An image state outside a dielectric

The image charge is 0.5, and its plane lies β = 2 behind the wall, so v = 0.125/(z + 2). In atomic units H = −½ d²/dz² + V on the continuum z > 0, with a hard wall at 0 and V = −v. Enclose E, the lowest level.

Bounds are rounded outwards (lower ones down, upper ones up), and coefficients so as to lower each tangent and raise the parabola. Gaps and percentages come from the printed numbers.

Near 0, v ≈ 0.0625 − 0.03125z, and far out v ≈ 0.125/z − 0.25/z². Since V ≥ −0.125/z, the Coulomb level with no nodes, n = 1, gives E ≥ −0.125²/(2·1²) = −1/128. V is convex in 1/z, so it lies above its tangent at z = 11, −0.00148 − 0.0895/z. Hence E ≥ −0.00148 − 0.0895²/(2·1²) ≥ −0.00549. V is concave in z², so it lies below the parabola −0.00791 + 0.000005627z² that touches at z = 21. Its frequency is ω = √0.000011254, so E ≤ −0.00791 + 1.5ω ≤ −0.00287.

The positive function ψ = z (z + 2.7)^(0.2565) exp(−0.0981z) has
  Hψ/ψ = V − 0.004811805 + 0.0031/z + 0.12016265/(z + 2.7) + 0.095353875/(z + 2.7)².
Interval arithmetic shows that this exceeds −0.00489 everywhere, so by Barta's theorem E does too.
Some values, each from the unrounded v:
z | z·v | V | tangent | parabola | Hψ/ψ
0.5 | 0.0250 | −0.0500 | −0.180 | −0.00791 | −0.00175
2 | 0.0625 | −0.0313 | −0.0462 | −0.00789 | −0.00463
4 | 0.0833 | −0.0208 | −0.0239 | −0.00782 | −0.00481
9 | 0.102 | −0.0114 | −0.0114 | −0.00745 | −0.00486
10 | 0.104 | −0.0104 | −0.0104 | −0.00735 | −0.00487
20 | 0.114 | −0.00568 | −0.00596 | −0.00566 | −0.00486
30 | 0.117 | −0.00391 | −0.00446 | −0.00285 | −0.00485
40 | 0.119 | −0.00298 | −0.00372 | 0.00109 | −0.00484
90 | 0.122 | −0.00136 | −0.00247 | 0.0377 | −0.00483

Temple's E ≥ ⟨H⟩ − variance/(ρ − ⟨H⟩) needs a floor ρ under all but one level. The tangent at z = 37, with n = 2, gives −0.000165 − 0.1126²/(2·2²) ≥ −0.00175. That is used as ρ. The trial φ = z (1 + 0.14z)exp(−0.14z) has Hφ = z (0.0294 − 0.001372z)exp(−0.14z) + Vφ, so ⟨H⟩ ≈ 0.004200 − 0.008971 = −0.004771, the first term being kinetic, with variance 1.10e-6. Subtracting 1.10e-6/0.00302 gives E ≥ −0.00514.

Lehmann's and Ritz's bounds from z (1 + αz)exp(−αz), with a geometric sequence of α chosen afresh in each row. The moments (uncertified) are Ritz's, and the variance is that of the mixture with the highest Temple bound. Gaps are relative to the binding at the best upper bound.
functions | first α | ratio | ⟨z⟩ | ⟨v⟩ | variance | lower | upper | gap/binding | seconds, given the α
1 | 0.14 | – | 15.3 | 0.00897 | 1.1e-6 | −0.00514 | −0.00477 | 0.076 | 0.01
2 | 0.12 | 3 | 17.3 | 0.00825 | 8.4e-8 | −0.004876 | −0.004850 | 0.0054 | 0.01
3 | 0.12 | 2 | 17.1 | 0.00834 | 1.7e-8 | −0.0048560 | −0.0048509 | 0.0011 | 0.01
5 | 0.06 | 2 | 17.4 | 0.00827 | 2.5e-9 | −0.00485433 | −0.00485390 | 8.9e-5 | 0.02
8 | 0.05 | 1.5 | 17.5 | 0.00826 | 2.4e-11 | −0.0048541887 | −0.0048541819 | 1.4e-6 | 0.02
12 | 0.08 | 1.3 | 17.5 | 0.00826 | 2.7e-14 | −0.0048541822966 | −0.0048541822906 | 1.2e-9 | 0.03

So −0.0048541822966 ≤ E ≤ −0.0048541822906. Half of the variance comes from z < 7.0 with one function, and from z < 37 with 12. Relative to the binding energy, the earlier lower bounds fall short of the best upper one by 61% (Coulomb), 13% (tangent) and 0.74% (Barta). The state is bound by about 132 meV, 0.93 nm above the wall on average.

Some low levels:
level | tangent | parabola | lower | upper
1 | −0.00549 | −0.00287 | −0.0048542 | −0.0048541
2 | −0.00175 | −0.000612 | −0.0015137 | −0.0015134
3 | −0.000826 | −0.000253 | −0.0007295 | −0.0007294
4 | −0.0004743 | −0.0001376 | −0.0004281 | −0.0004278
The first two levels' upper bounds give binding energies in the ratio 3.2, against 4 for 1/z.